Quantum bond vibrations in a C₁₅H₁₃⁻ skeleton with two six-membered rings

In a Su–Schrieffer–Heeger model without Coulomb terms, 16 π electrons in all, each of spin ½, move on 15 carbon atoms, bonded along 1–2–3–4–5–6–7–8–9–10–5, 8–14–13–12–11–9, 12–15. The one-electron matrix h has −t on each of the 16 bonds, and each t is the coordinate of its own untruncated oscillator, with the potential (t − 1)²/κ and the quantum ω. In units of an unstrained bond's hopping, κ = 0.6 and ω = 0.1. Enclose the ground energy E, counted from the free oscillators' zero-point energy.

Bounds are rounded outwards (lower ones down, upper ones up), and both terms of a bond's energy are rounded so as to lower it. The tables' gaps come from the printed numbers.

At t = 1, det(x + h) = x(x¹⁴ − 16x¹² + 99x¹⁰ − 304x⁸ + 492x⁶ − 407x⁴ + 150x² − 17). The occupied Hückel levels are −2.369, −1.937, −1.611, −1.349, −1.184, −0.792, −0.441, 0, which before rounding give −19.364. A Lewis structure that doubles 1–2, 3–4, 5–10, 7–8, 9–11, 12–15, 13–14, at t = 1.6, gives E ≤ −7·2.6 = −18.2.

At any geometry the electrons' energy is at least −tr|X| + μ, with X = h − μ, and tr|X| ≤ tr(A + XA⁻¹X)/2 for every matrix A > 0. That is quadratic in the t's, so H lies above a set of softened harmonic oscillators. For μ = 0 and a diagonal A, each atom adds −A/2. A bond gains −ct², with c the mean of 1/A on its two atoms, and its ground energy is −c/(1 − κc) + (ω/2)(√(1 − κc) − 1).
A = 2.1, as in McClelland's bound, gives E ≥ −15·1.05 − 16(0.6667 + 0.0078) = −26.542. Better, take A = 1.5 on the two atoms with one bond, 2 on the nine atoms with two bonds and 2.4 on the four atoms with three bonds:
one bond of type 1–2: c = 7/12, 1 − κc = 13/20, energy −0.8975 − 0.0097
one bond of type 1–3: c = 13/24, 1 − κc = 27/40, energy −0.8025 − 0.009
four bonds of type 2–2: c = 1/2, 1 − κc = 7/10, energy −0.7143 − 0.0082
nine bonds of type 2–3: c = 11/24, 1 − κc = 29/40, energy −0.6322 − 0.0075
one bond of type 3–3: c = 5/12, 1 − κc = 3/4, energy −0.5556 − 0.0067
So E ≥ −(2·1.5 + 9·2 + 4·2.4)/2 − 1·0.9072 − 1·0.8115 − 4·0.7225 − 9·0.6397 − 1·0.5623 = −26.2283.

From above, relaxing the bonds to t = 1 + κp, with p the bond order, moves the levels to −3.18, −2.62, −2.22, −1.85, −1.60, −1.18, −0.75, 0, at an elastic cost of 3.735. From the unrounded levels, that determinant gives E ≤ −23.063, and mixing in states with one phonon and one electron–hole pair gives E ≤ −23.109 (40 ms). The unrounded levels' HOMO–LUMO gap goes from 0.441 to 0.749. The tables give upper minus lower bound relative to the upper bound's gain over Hückel, here 3.745. The choice A = |X|, with μ at the Fermi level, makes the inequality exact at one geometry. At the relaxed one its diagonal is 1.42, 1.91, 1.78, 1.76, 2.14, 1.79, 1.82, 2.09, 2.17, 1.69, 1.62, 2.24, 1.76, 1.83, 1.15. The first two rows are worked above, and each later bound is a separate certificate with a full matrix A.
A | E ≥ | gap
a number | −26.542 | 92%
by number of bonds | −26.2283 | 83%
|X| with every t ≈ 1.36 | no bound: the oscillators are unstable | undefined
|X| at the relaxed geometry | −23.295 | 5.0%
optimized (50 ms) | −23.287 | 4.8%

At the relaxed geometry the comparison potential touches the true one and is convex, so for classical nuclei that geometry is the global minimum (to 10⁻⁶ in energy). The optimized A leaves frequencies of 0.47, 0.60, 0.62, 0.66, 0.66, 0.69, 0.71, 0.74, 0.76, 0.76, 0.79, 0.83, 0.83, 0.84, 0.85, 0.86 times ω. Against the determinant it loses 0.224, 3.2% of that in the potential's minimum and 96.8% in zero-point energy, while the phonon admixture gains 0.046. Uncertified:
bonds | Hückel p | relaxed t | mean t in the lower bound
1–2 | 0.87 | 1.55 | 1.54
2–3 | 0.48 | 1.24 | 1.25
3–4 | 0.80 | 1.51 | 1.50
4–5 | 0.44 | 1.23 | 1.24
5–6 | 0.54 | 1.32 | 1.32
5–10 | 0.65 | 1.41 | 1.40
6–7 | 0.72 | 1.44 | 1.44
7–8 | 0.57 | 1.34 | 1.34
8–9 | 0.49 | 1.30 | 1.30
8–14 | 0.52 | 1.30 | 1.30
9–10, 11–12 | 0.55 | 1.32 | 1.32
9–11 | 0.59 | 1.36 | 1.36
12–13 | 0.48 | 1.26 | 1.26
12–15 | 0.65 | 1.41 | 1.41
13–14 | 0.77 | 1.48 | 1.47

one change | range of relaxed t | E ≥, relaxed A | E ≥, optimized A | E ≤ | gap
ω = 0.03 | as above | −23.133 | −23.132 | −23.077 | 1.5%
ω = 0.3 | as above | −23.759 | −23.699 | −23.189 | 13%
ω = 0.5 | as above | −24.222 | −24.083 | −23.256 | 21%
ω = 1 | as above | −25.381 | −24.966 | −23.391 | 39%
κ = 0.1 | 1.04 to 1.09 | −20.022 | −20.021 | −19.985 | 5.8%
κ = 0.2 | 1.08 to 1.18 | −20.677 | −20.676 | −20.608 | 5.5%
κ = 0.3 | 1.12 to 1.27 | −21.332 | −21.329 | −21.231 | 5.2%
κ = 1.2 | 1.39 to 2.13 | unstable | −27.218 | −26.902 | 4.2%
κ = 1.5 | 1.45 to 2.43 | unstable | −29.202 | −28.816 | 4.1%